Smearing bounds for a quantum plasma of four species

Point charges Z fill space on a rigid background of charge density −3/(4πr_s³), with Coulomb forces, in Hartree units. We bound the ground-state energy per particle, ε, at r_s = 0.02, 0.15, 2 and 6.

Species | Fixed share | Z | Mass | Statistics
A | 0.2 | 1 | 1 | Bose
B | 0.2 | 2 | 2 | Fermi, one flavour
C | 0.2 | 3 | 5 | Bose
D | 0.4 | 4 | 8 | Fermi, two flavours

Bounds are rounded outwards (lower ones down, upper ones up) unless marked ≈, and each species' trial energy is rounded up. Gaps come from the printed numbers.

Following Lieb and Narnhofer, smear each charge over a radius R, with a share Q(y) of it within yR. By Newton's theorem that lowers the repulsion, and with the self-energies Z²α/R added the electrostatic energy is positive. Here α = (1 + ∫₀¹Q²/y² dy)/2. The background costs ZβR²/(2r_s³) more, with β = ∫₀¹y² dQ. The best R = r_s∛(Zα/β) bounds the potential energy by −cZ^(5/3)/r_s, where c = (3/2)∛(α²β).

(a) The density ∝ (1 + 2y)(1 − y)² has Q = 5y³ − 9y⁵ + 5y⁶, so Q²/y² = 25y⁴ − 90y⁶ + 50y⁷ + 81y⁸ − 90y⁹ + 25y¹⁰. Then 2α = 1 + 5 − 90/7 + 25/4 + 9 − 9 + 25/11 = 513/308, and β = 3 − 45/7 + 15/4 = 9/28. So ∛(α/β) = 1.373 and c ≤ 0.9096.

(b) The density ∝ y³(1 + 4y²)(1 − y²)² has Q = (10/3)y⁶ + 5y⁸ − 14y¹⁰ + (20/3)y¹², so Q²/y² = (100/9)y¹⁰ + (100/3)y¹² − (205/3)y¹⁴ − (860/9)y¹⁶ + (788/3)y¹⁸ − (560/3)y²⁰ + (400/9)y²². Then 2α = 1 + 100/99 + 100/39 − 41/9 − 860/153 + 788/57 − 80/9 + 400/207 = 12102208/9561123, and β = 5/2 + 4 − 35/3 + 40/7 = 23/42. So ∛(α/β) = 1.049 and c ≤ 0.9047.

(c) The density ∝ y²(1 + y)(1 − y³) has Q = (72/47)y⁵ + (60/47)y⁶ − (45/47)y⁸ − (40/47)y⁹, so Q²/y² = (5184/2209)y⁸ + (8640/2209)y⁹ + (3600/2209)y¹⁰ − (6480/2209)y¹¹ − (11160/2209)y¹² − (4800/2209)y¹³ + (2025/2209)y¹⁴ + (3600/2209)y¹⁵ + (1600/2209)y¹⁶. Then 2α = 1 + 576/2209 + 864/2209 + 3600/24299 − 540/2209 − 11160/28717 − 2400/15463 + 135/2209 + 225/2209 + 1600/37553 = 45759933/37590553, and β = 360/329 + 45/47 − 36/47 − 360/517 = 2133/3619. So ∛(α/β) = 1.011 and c ≤ 0.9033.

The uniform ball has α = β = 3/5 and c = 9/10, the best of these. Here ⟨Z^(5/3)⟩ = 0.2 + 0.2 × 3.1748 + 0.2 × 6.2403 + 0.4 × 10.079 = 6.1146, which one radius for all would raise to ∛(⟨Z²⟩²⟨Z⟩) = ∛(9.2² × 2.8) = 6.1884. Ideal Fermi seas bound the kinetic energy by (0.2 × 0.15098 + 0.4 × 0.037745)/r_s² ≈ 0.045294/r_s². From above, fermions take the best of a Fermi sea, a polarized one and a polarized determinant of Gaussians on a bcc lattice while bosons take a Bogoliubov state or a bcc crystal of Gaussians. The species are either mixed but independent, or apart in neutral domains, and the table has each one's energy per particle.

r_s | 0.02 | 0.15 | 2 | 6
ε ≥, uniform balls of one radius | −165.3 | −35.12 | −2.774 | −0.9271
ε ≥, (a) | −164.9 | −35.07 | −2.770 | −0.9258
ε ≥, (b) | −163.4 | −34.87 | −2.755 | −0.9208
ε ≥, (c) | −163.0 | −34.81 | −2.751 | −0.9193
ε ≥, uniform balls with R ∝ ∛Z | −162.0 | −34.68 | −2.741 | −0.9160
A mixed | −3.6 (Bogoliubov) | −0.70 (Bogoliubov) | −0.069 (Bogoliubov) | −0.0347 (crystal)
B mixed | 329.6 (sea) | 0.33 (sea) | −0.542 (crystal) | −0.2091 (crystal)
C mixed | −59.1 (Bogoliubov) | −13.07 (crystal) | −1.482 (crystal) | −0.5209 (crystal)
D mixed | −97.2 (sea) | −36.12 (crystal) | −3.463 (crystal) | −1.1943 (crystal)
ε ≤, mixed | 14.5 | −17.13 | −1.803 | −0.6306
A apart | −7.0 (Bogoliubov) | −1.46 (Bogoliubov) | −0.157 (Bogoliubov) | −0.0561 (Bogoliubov)
B apart | 1289.6 (sea) | 12.34 (sea) | −0.892 (crystal) | −0.3719 (crystal)
C apart | −94.3 (Bogoliubov) | −17.48 (crystal) | −2.384 (crystal) | −0.8527 (crystal)
D apart | −93.8 (sea) | −41.96 (crystal) | −4.139 (crystal) | −1.4326 (crystal)
ε ≤, apart | 200.2 | −18.10 | −2.342 | −0.8291
best gap/(0.9⟨Z^(5/3)⟩/r_s) | 64% | 45% | 15% | 9.5%

With each species in its own neutral domain, the kinetic bound becomes 0.13242/r_s², so ε ≥ 55.8 at r_s = 0.02. That exceeds the upper bound, so there they don't separate in that way.